A particle in a floor plan of twelve rectangles

· A B ·
C D E ·
F G H I
J K L ·

The columns are 3, 2, 2 and 4 wide, and the rows, from the top, 4, 3, 3 and 3 high. Bound the lowest eigenvalue λ of the continuum −∇² in the lettered region, with ψ = 0 on its walls. Where is the coarse lower bound's slack?

Bounds are rounded outwards (lower ones down, upper ones up). Gaps come from the printed bounds.

Enlarging the region lowers λ, so the enclosing 11×13 box gives λ ≥ π²(1/121 + 1/169) ≥ 0.1399. Rounding it into a disc of the same area 91 also lowers it (Faber–Krahn), so λ ≥ 2.4048²π/91 ≥ 0.1996. Along a wall-to-wall chord of length ℓ, the kinetic energy is at least π²/ℓ² per unit probability. Summed over the axis-parallel chords through a point, 1/ℓ² is 1/169 + 1/121 = 290/20449 in G and H; 1/121 + 1/81 = 202/9801 in F; 1/169 + 1/49 = 218/8281 in D, E, K and L; 1/81 + 1/49 = 130/3969 in C and J; 1/169 + 1/16 = 185/2704 in A and B; 1/121 + 1/9 = 130/1089 in I. So λ ≥ 290π²/20449 ≥ 0.1399.

The inscribed 7×9 rectangle CDEFGHJKL gives λ ≤ 130π²/3969 ≤ 0.3233. A better trial state mixes the normalized ground states of three rectangles, each extended by zero: u₁ on CDEFGHJKL (7×9, level 0.3233), u₂ on ABDEGHKL (4×13, level 0.6753) and u₃ on FGHI (11×3, level 1.179). Where they overlap, (∫uᵢuⱼ, ∫∇uᵢ·∇uⱼ) is (0.583, 0.152) for u₁u₂; (0.556, 0.114) for u₁u₃; (0.394, 0.0552) for u₂u₃. These are rounded to the safe side, and ψ = 10u₁ + u₂ + u₃ has ∫ψ² ≥ 125.568 and ∫|∇ψ|² ≤ 39.6147, so λ ≤ 0.3155.

Hersch's method gives each shared edge its own number p, and adds p∫ψ² over that edge to the energy on one side and −p∫ψ² on the other, which changes nothing in total. Each rectangle then separates into intervals with these Robin coefficients at their ends (∞ at walls), and λ is at least the lowest rectangle's level. The table gives each interval's two coefficients and its ground state, with rounded constants and coordinates measured within the rectangle, and adds up the exact levels, each rounded down.

rectangle | x ends: ground state | y ends: ground state | level ≥
A | (∞, 0.2): sin(0.895x) | (−0.72, ∞): sinh(0.715(4−y)) | 0.801 − 0.512 = 0.289
B | (−0.2, ∞): sin(0.632(2−x)) | (−0.39, ∞): sinh(0.343(4−y)) | 0.399 − 0.118 = 0.281
C | (∞, −0.23): sin(0.312x) | (−0.13, ∞): sin(0.425(3−y)) | 0.097 + 0.180 = 0.277
D | (0.23, 0.25): cos(0.471x − 0.45) | (−0.14, 0.72): sin(0.240(3−y) + 0.32) | 0.221 + 0.057 = 0.278
E | (−0.25, ∞): sin(0.583(2−x)) | (−0.27, 0.39): sinh(0.242(3−y) + 0.73) | 0.339 − 0.059 = 0.280
F | (∞, −0.14): sin(0.415x) | (0.22, 0.13): cos(0.325y − 0.59) | 0.172 + 0.105 = 0.277
G | (0.14, 0.22): cos(0.410x − 0.33) | (0.23, 0.14): cos(0.334y − 0.60) | 0.168 + 0.111 = 0.279
H | (−0.22, 0.9): sin(0.311(2−x) + 0.33) | (0.39, 0.27): cos(0.431y − 0.74) | 0.096 + 0.186 = 0.282
I | (−0.9, ∞): sinh(0.899(4−x)) | (∞, ∞): sin(πy/3) | −0.808 + 1.096 = 0.288
J | (∞, −0.14): sin(0.415x) | (∞, −0.22): sin(0.325y) | 0.172 + 0.105 = 0.277
K | (0.14, 0.25): cos(0.425x − 0.32) | (∞, −0.23): sin(0.312y) | 0.180 + 0.097 = 0.277
L | (−0.25, ∞): sin(0.583(2−x)) | (∞, −0.39): sinh(0.242y) | 0.339 − 0.059 = 0.280

Hence λ ≥ 0.277, set by C, F, J and K. Subdividing tightens this. Each row below uses the optimal p on its grid for the lower bound, and Rayleigh–Ritz with piecewise biquadratic functions for the upper one. Graded parts grow as 1:3:5:… from both ends.

parts per side | numbers p | functions | lower | upper | gap/upper | time
1 | 16 | 33 | 0.279 | 0.294 | 5.1% | 8 ms
2 equal | 80 | 161 | 0.2831 | 0.2917 | 2.9% | 20 ms
4 equal | 352 | 705 | 0.2867 | 0.2909 | 1.4% | 50 ms
8 equal | 1472 | 2945 | 0.2886 | 0.2906 | 0.69% | 0.2 s
8 graded | 1472 | 2945 | 0.28949 | 0.29038 | 0.31% | 0.2 s
16 graded | 6016 | 12033 | 0.29009 | 0.29035 | 0.090% | 0.9 s

The certificate's 0.277 closes 85% of the gap between Faber–Krahn's 0.1996 and the upper bound 0.29035.

With undivided rectangles, the best p makes all 12 levels equal, and their Lagrange multipliers act as probabilities. On the best trial state the 12 inequalities have a total slack of 0.29035 − 0.279 ≈ 0.011. The shares, uncertified, are:

rectangle | multiplier | trial probability | slack
G | 27.6% | 29.0% | 0.5%
F | 16.8% | 17.8% | 0.5%
D | 14.0% | 13.0% | 28.0%
H | 12.5% | 11.5% | 48.5%
K | 7.8% | 8.2% | 0.4%
C | 6.9% | 6.8% | 4.6%
J | 4.8% | 5.3% | <0.1%
E | 4.8% | 4.4% | 4.0%
L | 2.5% | 2.5% | 3.8%
I | 1.0% | 0.6% | 5.6%
A | 0.8% | 0.5% | 3.6%
B | 0.5% | 0.4% | 0.5%